Covering a molecule with small reduced density matrices: 4 electrons in 6 orbitals of the molecule BB=C with its B1–B2 bond stretched to 2.15 Å

The molecule CH₄B₂ (SMILES BB=C, with its heavy atoms numbered from the left), with its B1–B2 bond stretched from 1.58 to 2.15 Å. It lies in the yz plane. Bond lengths in Å: B1–H4 1.18. We keep 4 electrons in 6 localized RHF/6-31G orbitals, and freeze the other 16. Filled in the mean field: 1 = σ(B1–H4), 2 = σ(B1–B2). Empty: 3 = px(B1), 4 = py(B2), 5 = σ*(B1–B2), 6 = σ*(B1–H4).

H = Σ h_pq E_pq + ½ Σ (pq|rs)(E_pq E_rs − δ_qr E_ps), where E_pq = a_p†a_q + b_p†b_q, and a and b annihilate up and down electrons. Our bounds are for this finite model, defined by these rounded integrals, with h_pq = h_qp, (pq|rs) = (qp|rs) = (rs|pq) and all others zero. Repulsion integrals under 6 were replaced by their mean field. All energies are in millihartree.
h11 = −1812, h22 = −1553, h33 = −1354, h44 = −918, h55 = −1174, h66 = −1006, h12 = −74, h14 = −29, h15 = −36, h16 = −47, h24 = 17, h25 = −129, h26 = −42, h46 = 52, h56 = −72
(11|11) = 630, (11|22) = 294, (11|33) = 409, (11|44) = 192, (11|55) = 340, (11|66) = 591, (22|22) = 497, (22|33) = 351, (22|44) = 384, (22|55) = 478, (22|66) = 310, (33|33) = 481, (33|44) = 222, (33|55) = 391, (33|66) = 415, (44|44) = 490, (44|55) = 371, (44|66) = 200, (55|55) = 501, (55|66) = 356, (66|66) = 597
(12|12) = 10, (13|13) = 36, (15|15) = 19, (16|16) = 143, (23|23) = 23, (24|24) = 41, (25|25) = 123, (26|26) = 15, (35|35) = 27, (36|36) = 29, (45|45) = 29, (56|56) = 20
(11|14) = 24, (11|15) = −7, (11|16) = −53, (11|24) = −9, (11|25) = 81, (11|26) = 30, (11|56) = 12, (22|12) = 12, (22|15) = 26, (22|16) = 54, (22|25) = −22, (22|26) = −6, (22|56) = 6, (33|12) = 12, (33|14) = 11, (33|15) = 6, (33|16) = 74, (33|25) = 92, (44|14) = −11, (44|15) = 18, (44|16) = 23, (44|25) = −104, (44|26) = −7, (44|46) = 7, (44|56) = 7, (55|12) = 11, (55|15) = 21, (55|16) = 67, (55|25) = 7, (55|46) = 6, (66|14) = 21, (66|15) = −7, (66|16) = −60, (66|25) = 86, (66|26) = 24, (66|56) = 6
(12|15) = 12, (12|16) = 13, (12|24) = −6, (12|25) = 9, (12|26) = 8, (12|56) = 10, (13|23) = 15, (13|35) = 14, (13|36) = 29, (14|25) = 9, (15|16) = 11, (15|26) = 9, (15|56) = 15, (16|25) = 24, (16|26) = −9, (16|46) = 6, (16|56) = −7, (23|35) = 24, (23|36) = 12, (24|26) = −7, (24|45) = −33, (26|56) = 15, (35|36) = 12

We want to raise a lower bound on the energy E of the lowest singlet by treating small clusters of orbitals exactly. Which clusters should they be, and how much does it matter that they agree where they overlap? The variational 2-RDM (two-electron reduced density matrix) lower bound, or bootstrap, is a semidefinite program. Its unknowns are the one- and two-body moments (expectation values), and it minimizes ⟨H⟩ under conditions that the true state meets. The moments that it finds, the minimizer, need not be those of any state. They can be taken real, and averaged over spin rotations and the changes of orbitals' signs that leave H unchanged. We start with the sum rules ⟨N⟩ = 4, ⟨E_pq N⟩ = 4⟨E_pq⟩ and ⟨S²⟩ = 0, and with ⟨O†O⟩ ≥ 0 for every O that removes two electrons (the P condition), adds two (Q) or moves one (G). At each step we try several further conditions, and keep the cheapest that gains at least nine tenths as much as the best.

For orbital 1, say, α1 = a1†a1, β1 = b1†b1, α1′ = 1 − α1, n1 = E11, m1 = 2 − n1, S1 is its spin, and s1 and d1 project on single and double occupation. A configuration lists the number of electrons in each orbital. The upper bound comes from a trial state, here the lowest singlet eigenvector, at −4481.369. Its main configurations, with their weights rounded down, are 220000 97.0%, 200020 1.6%, 020002 0.73%, 200200 0.17%, 022000 0.09%, 112000 0.08%. Numbers are computed in floating point unless they are called proved. Proved bounds are rounded outwards. Unproved energies and gains can be off by 1 in their last digit, as we round them so that they add up. Working uses the printed numbers, an expectation value given without working uses the unrounded moments, and a 0 may be a small number rounded.

Step 1. P, Q and G give −4483.175, which leaves a gap of 1.806. We show a few of the moments, rounded, in units of 10⁻⁵. We mostly pick ones that differ a lot from the trial state's, or that a test below depends on.
moment | meaning | trial state | minimizer
d3 | px(B1) doubly occupied | 231 | 371
d5 | σ*(B1–B2) doubly occupied | 1643 | 1714
m1m2 | holes in σ(B1–H4) times holes in σ(B1–B2) | 272 | 1620
m2n6 | holes in σ(B1–B2) times electrons in σ*(B1–H4) | 211 | 928
S2·S3 | spin correlation of σ(B1–B2) and px(B1) | 0 | −23
E61² | a pair from σ(B1–H4) to σ*(B1–H4) | −17261 | −17685
E21E65 | electrons from σ(B1–H4) to σ(B1–B2) and from σ*(B1–B2) to σ*(B1–H4) | −898 | −1477
Against the trial state, the minimizer changes the terms of H that move no electrons by +2.40. Among the others, it saves most on moving a pair from σ(B1–H4) to σ*(B1–H4) (−0.61), then two electrons from σ(B1–H4) and σ(B1–B2) to σ*(B1–B2) and σ*(B1–H4) (−0.59), then two electrons from σ(B1–H4) and σ(B1–B2) to px(B1) (−0.44).
With K = n3 + n4 + n5 + n6 electrons excited, ⟨K(K − 1)⟩/⟨K⟩ would be 1 for double excitations alone. It is 1.03 in the trial state and 1.42 in the minimizer, whose excitations come in larger bunches.

Erdahl's T1 condition is ⟨O†O + OO†⟩ ≥ 0 for any sum O of products of three annihilators. The three-body terms cancel. T2 is like T1, but for products of a creator followed by two annihilators. The negative eigenvalues of the whole T1 matrix, over spin orbitals, add up to −1462 in those units, with most weight on products of the orbitals 225 (14%), 223 (13%), 113 (13%) and 116 (10%). Those of T2 add up to −17186, led by 2†16 (6%), 6†13 (4%), 5†25 (3%) and 5†23 (3%).

To find the numbered tests, we scan thousands of simple inequalities at the minimizer, and pick a few that it breaks, favouring short ones with a large estimated gain.

(1) The spin of px(B1) can't pair fully with σ(B1–B2) and py(B2) at once. They have spin j ≤ 1, and its product with a spin ½ is at least −(j + 1)/2. So S3·(S2 + S4) ≥ −s3.
⟨s3 + S2·S3 + S3·S4⟩ = 9 + (−23) + (−14) = −28, which is impossible. The trial state gives 0.

(2) This tests the amplitude for moving two electrons from σ(B1–H4) and σ*(B1–B2) to σ(B1–B2) and σ*(B1–H4) with the T2 operators u = b5†a2a5, v = b5†a1a6 and w = b6†a1a5, writing (u,v) for ⟨u†v + vu†⟩.
(u,u) = ⟨α2α5β5′ + α2′α5′β5⟩ = ⟨α5 − α2′α5 + α2′β5 − α5β5⟩ = 1756 − 1749 + 1719 − 1714 = 12
(v,v) = ⟨α1β5′α6 + α1′β5α6′⟩ = ⟨α6 + α1′β5 − α1′α6 − β5α6⟩ = 871 + 222 − 862 − 128 = 103
(w,w) = ⟨α1α5β6′ + α1′α5′β6⟩ = ⟨α5 − α1′α5 + α1′β6 − α5β6⟩ = 1756 − 201 + 858 − 128 = 2285
(u,v) = ⟨a1†a6†a5a2⟩ = 3
(u,w) = ⟨−a2†b6†b5a1⟩ = 345
(v,w) = ⟨−a6†b6†b5a5⟩ = −318
For O = 5u − 2v − w, (O,O) = 25(12) + 4(103) + 2285 − 20(3) − 10(345) + 4(−318) = −1785, which is impossible. The trial state gives 915.

We can ask that a few orbitals have a positive reduced density matrix, with only the electron numbers and spins that the other orbitals can complete. Its higher moments are new unknowns, shared with any other condition on those orbitals.
A condition's cost is its number of Lagrange multipliers: one for an equation or inequality, and r(r + 1)/2 for each spin block with r rows, which makes 2034 for P, Q and G. Its least eigenvalue is that of its matrix at the current minimizer, in the moments' units, with a row for each distinct product of operators. Its gain is the rise in the bound when we add it and solve again. A density matrix has a row for each allowed state. Higher moments are chosen to make the least eigenvalue as large as possible, even where kept conditions share them.
We rank the small sets of orbitals by an estimate of their gain, and try the leading ones and a few others. Once we have kept two sets of four orbitals, we rank only sets of three, and try a set of four only if a test points to it or it was a runner-up in the last step.
condition | cost | least eigenvalue | gain
density matrix of {1,2,5} | 91 | −15 | 0.261
density matrix of {1,2,6} | 91 | −19 | 0.465
density matrix of {1,3,6} | 91 | −3.4 | 0.022
density matrix of {2,3,4} | 91 | −1.8 | 0.013
density matrix of {3,5,6} | 91 | −12 | 0.153
density matrix of {1,2,5,6} | 507 | −18 | 1.368
density matrix of {2,3,5,6} | 507 | −10 | 0.493
We keep the density matrix of {1,2,5,6}, and the gap falls to 0.438.

T2′ extends T2 by letting each of its two squares add its own single annihilators, on any of the same orbitals, to O. Braces limit O to some orbitals. Doublet or quartet limits O to that spin. An independent density matrix keeps its higher moments to itself, which matters only if it has two or more orbitals in common with another.
How much of that density matrix was needed? Each of these follows from it, and is tried in its place.
condition | cost | least eigenvalue | gain | part of its gain
T1 on {1,2,5,6} | 220 | −38 | 0.015 | 1%
quartet T2 on {1,2,5,6} | 300 | −172 | 0.715 | 52%
density matrices of {1,2,5}, {1,2,6}, {1,5,6} and {2,5,6} | 364 | −20 | 0.696 | 51%
independent density matrices of {1,2,5}, {1,2,6}, {1,5,6} and {2,5,6} | 364 | – | 0.630 | 46%
T2′ on {1,2,5,6} | 2928 | −324 | 1.062 | 78%
T1 on {1,2,5,6} plus T2′ on {1,2,5,6} | 3148 | – | 1.062 | 78%

Step 2.
moment | meaning | trial state | minimizer
d3 | px(B1) doubly occupied | 231 | 259
m1m2 | holes in σ(B1–H4) times holes in σ(B1–B2) | 272 | 629
n3n4 | electrons in px(B1) times electrons in py(B2) | 2 | 199
S3·S6 | spin correlation of px(B1) and σ*(B1–H4) | 0 | 10
E42² | a pair from σ(B1–B2) to py(B2) | −8390 | −8880

(3) W = S2·S3 − 3 S3·S6 vanishes unless px(B1) has an unpaired electron. If only orbital 2 has one too, W ≥ −¾, and if only 6 has, W ≥ −¾. If both have, W is −½ in the quartet and ½ ± ½√13 in the doublets. So, rounding down, W ≥ −(11/8) s3.
⟨(11/8) s3 + S2·S3 − 3 S3·S6⟩ = (11/8)(7) + (−14) − 3(10) ≈ −34, which is impossible. The trial state gives 0.

(4) The spin of σ*(B1–H4) can couple to px(B1) only while that holds one electron, and S3·S6 is −¾ in a singlet and ¼ in a triplet. So S3·S6 ≤ ¼ s3.
⟨¼ s3 − S3·S6⟩ = ¼(7) − 10 = −8.25, which is impossible. The trial state gives 0.

condition | cost | least eigenvalue | gain if independent | gain
density matrix of {3,6} | 15 | −4.1 | – | 0.018
density matrix of {1,3,6} | 91 | −1.3 | 0.027 | 0.027
density matrix of {1,4,5} | 91 | −1.3 | 0.003 | 0.006
density matrix of {2,3,6} | 91 | −1.2 | 0.022 | 0.022
density matrix of {3,5,6} | 91 | −1.8 | 0.023 | 0.023
density matrix of {1,2,3,6} | 507 | −6.7 | 0.164 | 0.180
density matrix of {1,3,5,6} | 507 | −2.0 | 0.099 | 0.125
density matrix of {2,3,5,6} | 507 | −0.96 | 0.043 | 0.064
We keep the density matrix of {1,2,3,6}, and the gap falls to 0.258.

Step 3.
moment | meaning | trial state | minimizer
d3 | px(B1) doubly occupied | 231 | 242
n4 | electrons in py(B2) | 412 | 467
m1m2 | holes in σ(B1–H4) times holes in σ(B1–B2) | 272 | 360
E52n3 | an electron from σ(B1–B2) to σ*(B1–B2), times electrons in px(B1) | −35 | −62
E61E52 | electrons from σ(B1–H4) to σ*(B1–H4) and from σ(B1–B2) to σ*(B1–B2) | −3739 | −3905

The negative eigenvalues of T1 add up to −143, led by 116 (29%), 225 (27%), 224 (20%) and 126 (7%). Those of T2 add up to −1406, led by 5†16 (8%), 6†25 (5%), 4†16 (4%) and 5†25 (4%).

(5) This tests the amplitude for moving an electron from σ(B1–B2) to σ*(B1–B2) with the T2 operators u = b3†a2a3 and v = b3†a3a5.
(u,u) = ⟨α2α3β3′ + α2′α3′β3⟩ = ⟨α3 − α2′α3 + α2′β3 − α3β3⟩ = 243 − 102 + 101 − 242 = 0
(v,v) = ⟨α3β3′α5 + α3′β3α5′⟩ = ⟨β3 − α3β3 + α3α5 − β3α5⟩ = 243 − 242 + 2 − 3 = 0
(u,v) = ⟨−a5†a2α3 + a5†a2β3⟩ = −(−15) + (−17) = −2
For O = u + v, (O,O) = 0 + 0 + 2(−2) = −4, which is impossible. The trial state gives 0.

condition | cost | least eigenvalue | gain if independent | gain
density matrix of {1,2,4} | 91 | −0.11 | 0.000 | 0.002
density matrix of {1,3,4} | 91 | −0.16 | 0.000 | 0.000
density matrix of {1,4,6} | 91 | −0.68 | 0.005 | 0.049
density matrix of {2,3,5} | 91 | −0.30 | 0.005 | 0.005
density matrix of {1,3,5,6} | 507 | −0.38 | 0.012 | 0.045
density matrix of {2,3,5,6} | 507 | −0.15 | 0.005 | 0.017
We keep the density matrix of {1,4,6}, and the gap falls to 0.209.

Step 4.
moment | meaning | trial state | minimizer
m2 | holes in σ(B1–B2) | 3957 | 4028
m1m2 | holes in σ(B1–H4) times holes in σ(B1–B2) | 272 | 347
m1n4 | holes in σ(B1–H4) times electrons in py(B2) | 47 | 103
E52 | an electron from σ(B1–B2) to σ*(B1–B2) | 1240 | 1257
E52² | a pair from σ(B1–B2) to σ*(B1–B2) | −25214 | −25287
Against the trial state, the minimizer changes the terms of H that move no electrons by +0.545. Among the others, it saves most on moving an electron from σ(B1–B2) to σ*(B1–B2) (−0.109), then a pair from σ(B1–B2) to σ*(B1–B2) (−0.090), then two electrons from σ(B1–H4) and σ(B1–B2) to py(B2) and σ*(B1–B2) (−0.082).

condition | cost | least eigenvalue | gain if independent | gain
density matrix of {1,3,4} | 91 | −0.16 | 0.000 | 0.000
density matrix of {2,3,5} | 91 | −0.35 | 0.003 | 0.003
density matrix of {2,4,6} | 91 | 0.09 | 0.000 | 0.001
density matrix of {3,4,6} | 91 | −0.13 | 0.000 | 0.000
density matrix of {1,3,5,6} | 507 | −0.42 | 0.011 | 0.041
density matrix of {2,3,5,6} | 507 | −0.17 | 0.004 | 0.017
We keep the density matrix of {1,3,5,6}, and the gap falls to 0.168.

Step 5.
moment | meaning | trial state | minimizer
m2 | holes in σ(B1–B2) | 3957 | 4016
m1m2 | holes in σ(B1–H4) times holes in σ(B1–B2) | 272 | 328
m1n4 | holes in σ(B1–H4) times electrons in py(B2) | 47 | 100
E52 | an electron from σ(B1–B2) to σ*(B1–B2) | 1240 | 1263
E52² | a pair from σ(B1–B2) to σ*(B1–B2) | −25214 | −25289

The negative eigenvalues of T1 add up to −51, led by 225 (25%), 224 (20%), 116 (20%) and 125 (14%). Those of T2 add up to −973, led by 5†16 (8%), 5†25 (5%), 5†14 (5%) and 4†25 (5%).

condition | cost | least eigenvalue | gain if independent | gain
density matrix of {1,2,4} | 91 | −0.12 | 0.001 | 0.010
density matrix of {1,3,4} | 91 | −0.37 | 0.001 | 0.001
density matrix of {2,3,5} | 91 | −0.23 | 0.002 | 0.003
density matrix of {2,3,5,6} | 507 | −0.12 | 0.003 | 0.018
We keep the density matrix of {2,3,5,6}, and the gap falls to 0.150.

These five additions cost 2119. Leaving out each addition in turn would lose 0.263, 0.067, 0.045, 0.042 and 0.018. For comparison, P, Q and G would leave 0.619 with the density matrices of all triples at a cost of 1820, or 0.800 with all of T1 at a cost of 2695, or 0.013 with all of T2′ at a cost of 30201.

For the conditions that we kept, the Lagrange multipliers write H as a constant plus terms with nonnegative expectation values (a sum-of-squares certificate, too long to print). Rounding them and the trial state, checking in exact arithmetic and rounding the result outwards proves −4481.519 ≤ E ≤ −4481.369.
Evaluating the certificate in the trial state shows where the remaining gap is, rounded so as to add up: 0.022 in P, 0.004 in Q, 0.062 in G, 0.021 in the density matrix of {1,2,5,6}, 0.008 in the density matrix of {1,2,3,6}, 0.025 in the density matrix of {1,4,6}, 0.005 in the density matrix of {1,3,5,6} and 0.003 in the density matrix of {2,3,5,6}.